Free energy of the six-state clock antiferromagnet on the bilayer square lattice

The infinite bilayer square lattice has sites A and B in each cell (x,y). The bonds are A–A(1,0), A–A(0,1), A–B, B–B(1,0), B–B(0,1) and their translates, where a bare letter means cell 0. Each site has an angle θ of 0 to 5 times 60°, and cᵢⱼ = 2cos(θᵢ − θⱼ). The Boltzmann weight has a factor (7/8)^cᵢⱼ for each bond. Z sums these weights on a box of N sites with free boundaries. Bound p = lim (ln Z)/N, which is −βf per site.

Bounds are rounded outwards (lower ones down, upper ones up). Gaps and percentages come from the printed numbers.

The best product state found is uniform. Its mean log weight is zero, so its entropy gives p ≥ 1.7917 (Gibbs–Bogoliubov).

Order the sites by y, then x, then letter, and write the weight as a product of one factor W per site, which depends on that site and on a few earlier ones, its shield. Summing over the last site turns its W into a number R(shield), and so on backwards, so each site multiplies Z by between min R and max R. Moving a positive factor from some sites in one W to their translates in another leaves p unchanged, and can make R more even. Each site is numbered 0, and its shield 1, 2, … is the first k of its list, but always includes those before the semicolon, with which it interacts.
A: A(−1,0), A(0,−1); B(−1,0), A(1,−1), B(0,−1), B(1,−1)
B: A, B(−1,0), B(0,−1); B(1,−1), B(2,−1), A(1,−1)
Shield states are listed up to rotations and reflections of all the spins together.

With nothing moved, only the sites that interact with site 0 matter.
A: W = (7/8)^(c₀₁ + c₀₂), so R(00) = 0.586 + 2×0.766 + 2×1.306 + 1.706 = 6.436, R(01) = 2×0.6699 + 2 + 2×1.4927 ≈ 6.325, R(02) = 2×0.87500 + 0.76563 + 2×1.14286 + 1.30612 ≈ 6.107, R(03) = 6 = 6.000.
B: W = (7/8)^(c₀₁ + c₀₂ + c₀₃), so R(000) = 0.4488 + 2×0.6699 + 2×1.4927 + 2.2282 ≈ 7.002, R(001) = R(010) = R(011) = 0.513 + 0.586 + 1.143 + 1.950 + 1.706 + 0.875 = 6.773, R(002) = R(020) = R(022) = 2×0.6699 + 2 + 2×1.4927 ≈ 6.325, R(012) = R(015) = R(021) = 2×0.766 + 0.586 + 2×1.306 + 1.706 = 6.436, R(024) = 6 = 6.000, and otherwise R = 6.107.
Hence, rounding outwards, 6.000 × 6.000 ≤ e^(2p) ≤ 6.436 × 7.003, and 1.791 ≤ p ≤ 1.905.

At k = 4, move factors from 1,2 of A to 0,4 of A; 1,2 of B to 0,3 of A and 2,3 of B to 0,4 of B.
A: W = (7/8)^(c₀₁ + c₀₂) · (54/53)^(c₀₄ − c₁₂) · (53/52)^c₀₃. The 112 sums run from R(0000) = 0.6089 + 2×0.7659 + 2×1.2116 + 1.5239 ≈ 6.088 to R(0033) = 0.5236 + 2×0.7102 + 2×1.3066 + 1.7722 ≈ 6.329.
B: W = (7/8)^(c₀₁ + c₀₂ + c₀₃) · (52/53)^(−c₀₄ + c₁₂ + c₂₃). The 112 sums run from R(0030) = 0.7954 + 2×0.8918 + 2×1.1213 + 1.2573 ≈ 6.079 to R(0303) = 0.7954 + 2×0.9265 + 2×1.2571 + 1.4643 ≈ 6.627.
Hence, rounding outwards, 6.087 × 6.078 ≤ e^(2p) ≤ 6.330 × 6.627, and 1.805 ≤ p ≤ 1.869.

Next, arbitrary moved factors are optimized for each side separately, the lower one by a local search. The upper bound is then the Markov entropy decomposition, which replaces the entropy per site by that of a site given its shield. Gaps are relative to Δ = p − 1.7918, the gain over uniformly random states, which is 0.0457 at the midpoint of the best bounds.
k | shield states | p ≥ | p ≤ | gap/Δ | time
2 | 24 | 1.791 | 1.905 | 249% | 0.06 s
3 | 40 | 1.797 | 1.876 | 173% | 0.06 s
4 | 224 | 1.815 | 1.862 | 103% | 0.1 s
5 | 1,312 | 1.830 | 1.846 | 35% | 0.6 s
6 | 7,808 | 1.8342 | 1.8408 | 14% | 7 s

Adding B(0,−1) for A and B(2,−1) for B at k = 5 divides the gap by 2.9, while adding B(−1,0) for A at k = 3 removes 31% of it. The table's lower bounds first beat the product state's at k = 3. The Bethe approximation, 1.8361, is not excluded by the bounds. At k = 4, the upper bound is 1.905 with nothing moved, no better with one-site factors and 1.862 with pairs, as with all factors.

The local distribution that attains the k = 6 upper bound has, uncertified, ⟨cᵢⱼ⟩ = −0.315, against 0 in the product state. With the weight (7/8)^(cᵢⱼ) changed to w^(cᵢⱼ), w = 5/6 gives p ≤ 1.8887 and w = 147/160 gives p ≤ 1.8107. As p is convex in ln w, with slope (5/2)⟨cᵢⱼ⟩, chords to p ≥ 1.8342 prove −0.45 ≤ ⟨cᵢⱼ⟩ ≤ −0.19, averaged over bonds. For the entropy s = p − (5/2)⟨cᵢⱼ⟩ ln(7/8) that means 1.683 ≤ s ≤ 1.778, out of ln 6 = 1.792.